Building a superpotential for an algebraically screened charge, one function at a time

In the continuum in three dimensions, H = −½∇² + V(r) in atomic units, with V(r) = −1/(r(1 + 0.2r)³). Bound the lowest level E with ℓ = 0 by factorizing H. Errors are relative to the binding energy.

Bounds are rounded outwards (lower ones down, upper ones up). Errors come from the printed numbers, unless stated otherwise.

For ℓ = 0 and any φ(r), let A = d/dr − 1/r + φ. On reduced radial functions H = ½A†A + L, where L = V + ½(φ′ + 2φ/r − φ²), so E ≥ inf L (Barta), as A†A ≥ 0. If the solution of Au = 0 has a finite norm and energy, it gives the upper bound ⟨L⟩. Maximizing inf L is a convex problem. Of 27 candidate terms, each step adds the one that does best and can be rounded and proved in interval arithmetic, with near ties going to the shorter formula. A few of the others, picked by rank, are compared with it, using unrounded and uncertified optima. The tables give each step's bounds, L at a few radii, and the time to round and prove the lower bound. Errors are measured from the middle of the node count's interval.

1. Alone, 1/(5 + r) leaves an error of 20%. Using e^(−0.2r) instead would make it 1.6 times as large, and using 1/√r instead would make it 11 times as large. With φ = 5.3/(5 + r), L = 5.3/(r(5 + r)) − 1/(r(1 + 0.2r)³) − 16.695/(5 + r)² ≥ −0.16, tightest at r ≈ 1.1. Here u = r (5 + r)^(−5.3).
2. Adding r/√(25 + r²) removes 97% of the error. That gain would be 91% as large with r/(25 + r²), 74% with e^(−0.2r) and under 1% with 1/r. With φ = 5/(5 + r) + 0.225r/√(25 + r²), L = 0.3375/√(25 + r²) + 5/(r(5 + r)) − 1/(r(1 + 0.2r)³) − 0.0253125r²/(25 + r²) − 1.125r/((5 + r)√(25 + r²)) − 15/(5 + r)² − 0.1125r²/(25 + r²)^(3/2) ≥ −0.13462, tightest at r ≈ 1.7. Here u = r (5 + r)⁻⁵ exp(−0.225√(25 + r²)).
3. Adding r e^(−0.04r²) removes 89% of the error. That gain would be 90% as large with r/(25 + r²), 41% with 1/(2 + r) and 18% with 1/r. With φ = 5/(5 + r) + 0.292r/√(25 + r²) − 0.01294r e^(−0.04r²), φ′ = −5/(5 + r)² + 7.3/(25 + r²)^(3/2) + 0.0005176(2r² − 25)e^(−0.04r²) and L ≥ −0.133821, tightest at r ≈ 1.7 and 5.7.
4. Adding 1/√r removes 78% of the error. That gain would be 99% as large with r/√(0.25 + r²). With φ = 4.996/(5 + r) + 0.2913r/√(25 + r²) − 0.01265r e^(−0.04r²) + 0.000285/√r, φ′ = −4.996/(5 + r)² + 7.2825/(25 + r²)^(3/2) + 0.000506(2r² − 25)e^(−0.04r²) − 0.0001425/r^(3/2) and L ≥ −0.133742, tightest at r ≈ 1.0, 2.6 and 5.3.

A validated node count gives −0.133720218 < E < −0.133720217.
step | lower | error | upper | error | L(0.2) | L(0.8) | L(1.7) | L(3.1) | L(7) | time
1 | −0.16 | 20% | −0.1306 | 2.3% | 0.034 | −0.155 | −0.151 | −0.119 | −0.063 | 10 ms
2 | −0.13462 | 0.67% | −0.133684 | 0.027% | −0.13330 | −0.13431 | −0.13462 | −0.13353 | −0.1175 | 40 ms
3 | −0.133821 | 0.075% | −0.13372001 | 0.00016% | −0.13268 | −0.133671 | −0.133820 | −0.133770 | −0.133427 | 80 ms
4 | −0.133742 | 0.016% | −0.13371999 | 0.00017% | −0.133736 | −0.133734 | −0.133729 | −0.133735 | −0.133237 | 0.2 s

Refitting without one term multiplies the final unrounded error by 5200 (1/(5 + r)), 160 (r/√(25 + r²)), 35 (r e^(−0.04r²)) and 4.9 (1/√r).